Blume–Capel model on the three-layer fcc(100) film, with J₁, J₁′, J₁″ and D

The infinite three-layer fcc(100) film consists of the integer points (x, y, z) with x + y + z even and z = 0, 2 (type A) or 1 (type B), with metric R² = x² + y² + z². Each site has a spin S = 0 or ±1, and H = Σ J SᵢSⱼ + Σ D Sᵢ², counting each pair once, with couplings labelled by symmetry class.

class | R² | example | pairs per site
1 | 2 | (0,0,0) to (1,0,1), A–B | 8/3
1′ | 2 | (0,0,0) to (1,1,0), A–A | 4/3
1″ | 2 | (1,0,1) to (0,1,1), B–B | 2/3

Bound the ground-state energy per site, E₀, for (J₁, J₁′, J₁″, D) = (12, 13, −3, 3), (12, 11, −4, 17) and (10, 9, 7, 15).

With spatial averages Q = ⟨S²⟩ and C = ⟨SᵢSⱼ⟩, the energy per site is E = (8/3)J₁C₁ + (4/3)J₁′C₁′ + (2/3)J₁″C₁″ + (2/3)DQ_A + (1/3)DQ_B. An inequality that holds in every state of a small cluster can be averaged over all the cluster's symmetry images. That makes it a linear constraint on these moments in any configuration, periodic or not. Below, a, b, c, … are the values on a cluster's sites, in order, and brackets give the classes of their pairs. Each step adds a constraint that the last optimum violates, and minimizes E again. The steps were picked from a wider search, with the final certificate known.

For (12, 13, −3, 3), E = 2Q_A + Q_B + 32C₁ + (52/3)C₁′ − 2C₁″. Term by term, E ≥ −154/3 at the moments (Q_A, Q_B, C₁, C₁′, C₁″) = (0, 0, −1, −1, 1).
On the pair a (1,0,1), b (0,1,1) [types BB; in class 1″], the integer N = b−a has ⟨N⟩ = 0 and ⟨N²⟩ = 2Q_B − 2C₁″, so N(N−1) ≥ 0 gives L₁ = Q_B − C₁″ ≥ 0. It was −1 at the last optimum; now linear programming gives E ≥ −151/3 at (0, 1, −1, −1, 1).
On (0,0,0), (1,0,1) [types AB; in class 1], a² + ab ≥ 0 in all 3² states, so L₂ = Q_A + C₁ ≥ 0. It was −1; now E ≥ −145/3 at (1, 1, −1, −1, 1).
On the equilateral triangle a (0,0,0), b (1,1,0), c (1,0,1) [types AAB; ac, bc in class 1; ab in 1′], ab + ac + bc ≥ −1 in all 3³ states, so L₃ = 1 + 2C₁ + C₁′ ≥ 0. It was −2; now E ≥ −55/3 at (0, 1, 0, −1, 1).
On the sites of L₃, a² + b² + 2ab + ac + bc ≥ 0 in all 3³ states, so L₄ = Q_A + C₁ + C₁′ ≥ 0. It was −1; now E ≥ −49/3 at (1, 1, 0, −1, 1).
The certificate is E + 49/3 = L₁ + 15L₃ + 2L₄ + (1/3)(1 + C₁′) + (1 − C₁″), in which no term is negative. From above, a search of periodic cells suggests S = +1 at (0,0,0), (0,0,2); otherwise S = −1, with periods (2,0,0), (0,2,0) (6-site cell). Per cell SᵢSⱼ sums to 0 over 16, −8 over 8 and 4 over 4 pairs, which matches the optimum, so E₀ = −49/3.
Relative to the ordering energy (a uniformly random configuration’s energy minus this one’s), 2 + 49/3 = 55/3, the gap went 191%, 185%, 175%, 11%, 0, and dropping one constraint reopens it to 5.5% (L₁), 80% (L₃) or 11% (L₄). For general couplings the multipliers are D/3 on L₁, (4J₁ − D)/3 on L₃, 2D/3 on L₄, (4J₁′ − 4J₁ − D)/3 on (1 + C₁′) and (−2J₁″ − D)/3 on (1 − C₁″). Varying D alone, the proof holds for 0 ≤ D ≤ 4. Above 4 the structure is beaten by S = −1 at (1,0,1), (0,1,1); S = +1 at (0,0,0), (0,0,2); otherwise S = 0, with periods (2,0,0), (0,2,0) (6-site cell), with moments (1/2, 1, −1/2, 0, 1).

For (12, 11, −4, 17), E = (34/3)Q_A + (17/3)Q_B + 32C₁ + (44/3)C₁′ − (8/3)C₁″. With L₁ to L₄, E ≥ −31/3 at (1/2, 0, −1/2, 0, 0).
On the sites of L₂, b² + ab ≥ 0 in all 3² states, so L₅ = Q_B + C₁ ≥ 0. It was −1/2; now E ≥ −53/6 at (1/2, 1/2, −1/2, 0, 1/2).
On the sites of L₃, a² + b² + 2c² + 2ab + 3ac + 3bc ≥ 0 in all 3³ states, so L₆ = Q_A + Q_B + 3C₁ + C₁′ ≥ 0. It was −1/2; now E ≥ −22/3 at (1/2, 1, −1/2, 0, 1).
The certificate is E + 22/3 = (8/3)L₁ + 4L₂ + (22/3)L₃ + (13/3)L₄ + 3L₆. Take S = −1 at (1,0,1), (0,1,1); S = +1 at (0,0,0), (0,0,2); otherwise S = 0, with periods (2,0,0), (0,2,0) (6-site cell). Per cell SᵢSⱼ sums to −8 over 16, 0 over 8 and 4 over 4 pairs, which matches the optimum, so E₀ = −22/3.
Relative to the ordering energy, 34/3 + 22/3 = 56/3, the gap went 16%, 8.0%, 0, and dropping one constraint reopens it to 8.9% (L₃), 23% (L₄) or 8.0% (L₆). Dropping just L₁ or L₂ costs nothing. For general couplings the multipliers are −2J₁″/3 on L₁, (4J₁ − 4J₁′ − 2J₁″)/3 on L₂, (4J₁ − 2J₁″ − 2D)/3 on L₃, (4J₁′ + D − 4J₁)/3 on L₄ and (2J₁″ + D)/3 on L₆. Varying J₁″ alone, the proof holds for −17/2 ≤ J₁″ ≤ 0.

For (10, 9, 7, 15), E = 10Q_A + 5Q_B + (80/3)C₁ + 12C₁′ + (14/3)C₁″. With L₁ to L₆, E ≥ −8 at (1/2, 1, −1/2, 0, −1).
On the regular tetrahedron a (0,0,0), b (1,1,0), c (1,0,1), d (0,1,1) [types AABB], add these lines, whose means follow the arrows:
  2(a² + b²) → 4Q_A
  c² + d² → 2Q_B
  3(ac + ad + bc + bd) → 12C₁
  4ab → 4C₁′
  2cd → 2C₁″
Over 3⁴ states the least sum is 0, so L₇ = 2Q_A + Q_B + 6C₁ + 2C₁′ + C₁″ ≥ 0. It was −2; now E ≥ −5/2 at (3/4, 0, 1/4, −1, −1).
On (0,0,0), (1,1,0) [types AA; in class 1′], a² + b² + 2ab ≥ 0 in all 3² states, so L₈ = Q_A + C₁′ ≥ 0. It was −1/4; now E ≥ −20/9 at (1, 0, 1/6, −1, −1).
On the sites of L₁, a² + b² + 2ab ≥ 0 in all 3² states, so L₉ = Q_B + C₁″ ≥ 0. It was −1; now E ≥ −2 at (1, 0, 0, −1, 0).
The certificate is E + 2 = (40/9)L₇ + (10/9)L₈ + (2/9)L₉ + (1/3)Q_B + 2(1 + C₁′). Take S = −1 at (0,0,0), (0,0,2); S = +1 at (1,1,0), (1,1,2); otherwise S = 0, with periods (2,0,0), (0,2,0) (6-site cell). Per cell SᵢSⱼ sums to 0 over 16, −8 over 8 and 0 over 4 pairs, which matches the optimum, so E₀ = −2.
Relative to the ordering energy, 10 + 2 = 12, the gap went 50%, 4.2%, 1.9%, 0, and dropping one constraint reopens it to 50% (L₇) or 1.9% (L₉). Dropping just L₈ costs nothing. The simpler choice of S = 0 everywhere has moments (0, 0, 0, 0, 0), so the certificate's nonzero term is 1 + C₁′ = 1, and it lies 2·1 = 2 above the lower bound.

The searches whose results were kept took 0.05 s, with candidate clusters and inequalities already listed.